The vertical singlet–triplet gap of benzo[c]thiophene, by partitioning

Benzo[c]thiophene, C₈H₆S, has the SMILES c1ccc2cscc2c1, whose order numbers its heavy atoms. It is held planar, with these (y, z) in Å and their images under y → −y: C1 (0.72, −1.86), C3 (−1.43, −0.69), C4 (−0.73, 0.56), C5 (−1.23, 1.85), S6 (0, 2.99). Hydrogens lie on the outer bisectors, with C–H = 1.09 Å. Ĥ is the Coulomb Hamiltonian of 8 of its 10 valence π electrons (62 electrons in all are frozen) in 8 orbitals: π₂² π₃² π₄² π₅² of Hartree–Fock (RHF) in 6-31G, and the 4 virtual π combinations closest to the STO-3G space. Its rounded integrals define a finite-basis problem, not the continuum one. Energies are in mEh, with totals counted from E(RHF) = −703.758 Eh. The Fock levels are π₂ −460 (27% on S6), π₃ −389 (18% each on C3 and C9), π₄ −330 (34% on S6), π₅ −273 (24% each on C5 and C7), π₆ 142 (19% each on C5 and C7), π₇ 272 (23% each on C1 and C2), π₈ 289 (19% each on C3 and C9) and π₉ 464 (19% each on C4 and C8). Percentages are uncertified weights of orbitals on atoms and, below, of vectors in excitations i → a of the RHF determinant (only the largest are listed). The active orbitals are then relaxed to minimize the mean energy of the two states below (CASSCF), and keep their names.

Bound G = E(triplet) − E(singlet) between the lowest states of each spin in these orbitals (labels in C₂v), from growing sets of perturbatively selected configurations. Bounds are rounded outwards. Widths are taken from the printed bounds; other table entries, intermediate steps and diagnostics use unrounded values.

As an exception, the bounds on G come from the printed bounds on the two energies. The Ritz bound U is rounded up.

Each set starts from the heaviest configuration in its spin's lowest state, as found by an untimed diagonalization. The kept configurations give a Ritz bound U, with residual r. Replacing Ĥ's block among the others by anything smaller gives a lower bound, as a small Schur complement. Two choices are a flat floor q, and a scaled diagonal U + κ(D − U), with D each configuration's mean energy. The best q and κ are found from that whole block, and proved by Cholesky factorizations. For small r, the scaled bound is usually about U − e₂/κ, where e₂ = Σr²/(D − U) is the second-order correction.

The singlet (900 ¹A₁ states) starts from RHF's occupations. Its largest second-order terms are 9.60 (π₃ π₅ → π₆ π₈), 9.17 (π₅² → π₆²) and 8.61 (π₄ π₅ → π₆ π₇). With a residual norm of 237.73 and q = 105, the flat bound is 53.44 − √(51.56² + 237.73²) ≈ −189.9.
kept | ms | U | ‖r‖ | q | flat bound | e₂ | κ | scaled bound | state that limits κ
1 | 220 | 1.9 | 238 | 105 | −189.9 | 81.1 | 0.22 | −168.7 | 24% π₄ → π₆
6 | 230 | −28.2 | 213 | 131 | −182.1 | 53.8 | 0.32 | −148.8 | 30% π₄ → π₆
20 | 220 | −55.0 | 166 | 147 | −153.7 | 26.6 | 0.38 | −117.3 | 29% π₄ → π₆
67 | 210 | −78.7 | 90.4 | 191 | −114.9 | 5.90 | 0.47 | −92.6 | 18% π₅² → π₆ π₈
175 | 240 | −83.3 | 58.6 | 205 | −98.9 | 2.15 | 0.56 | −87.5 | 33% π₄ → π₆
406 | 430 | −85.28 | 28.5 | 399 | −87.31 | 0.467 | 0.66 | −86.06 | 11% π₂ π₅² → π₆² π₈
With 175 kept, the scaled bound is 1.7 under the uncertified −85.800, and the flat one 13. Plain U − e₂ is no bound: with 1 kept it gives −79.2, above that −85.800.

The triplet (1184 ³B₂ states) starts from π₅ → π₆. Left outside is a state that is 46% π₃ → π₆, too low for a useful κ. With a residual norm of 228.47 and q = 80, the flat bound is 94.45 − √(14.45² + 228.47²) ≈ −134.5.
kept | ms | U | ‖r‖ | q | flat bound | e₂ | κ | scaled bound | state that limits κ
1 | 240 | 108.9 | 228 | 80 | −134.5 | – | – | – | 46% π₃ → π₆
8 | 390 | 81.7 | 206 | 83 | −126.3 | – | – | – | 45% π₃ → π₆
23 | 470 | 60.5 | 190 | 162 | −95.5 | 45.3 | 0.32 | −45.0 | 67% π₅ → π₈
81 | 460 | 28.8 | 130 | 379 | −19.4 | 16.6 | 0.47 | −6.9 | 9.7% π₄ π₅² → π₆ π₇ π₈
227 | 490 | 13.4 | 72.0 | 552 | 2.3 | 3.93 | 0.55 | 5.3 | 2.2% π₃ π₄ π₅² → π₇² π₈²
535 | 930 | 9.7 | 39.6 | 701 | 7.1 | 0.984 | 0.66 | 8.0 | 3.1% π₂² π₅ → π₈ π₉²
With 227 kept, the scaled bound is 3.2 under the uncertified 8.502, and the flat one 6.2. Plain U − e₂ is no bound: with 23 kept it gives 15.2, above that 8.502. Ignoring the signs outside the kept 227, as Gershgorin's discs do, would cut κ from 0.55 to −0.79.

Factorizations show that no other symmetry of either spin in this space falls below its bound. Row by row, with the better lower bound, G lies in [−136.4, 277.6], [−98.1, 230.5], [10.0, 177.8], [71.8, 121.4], [88.6, 100.9] and [93.28, 95.76]. The last is [2.538, 2.606] eV, with a width of 2.6% of the uncertified |G| = 94.30 mEh. In this space the singlet is lower, as row 3 is the first to show.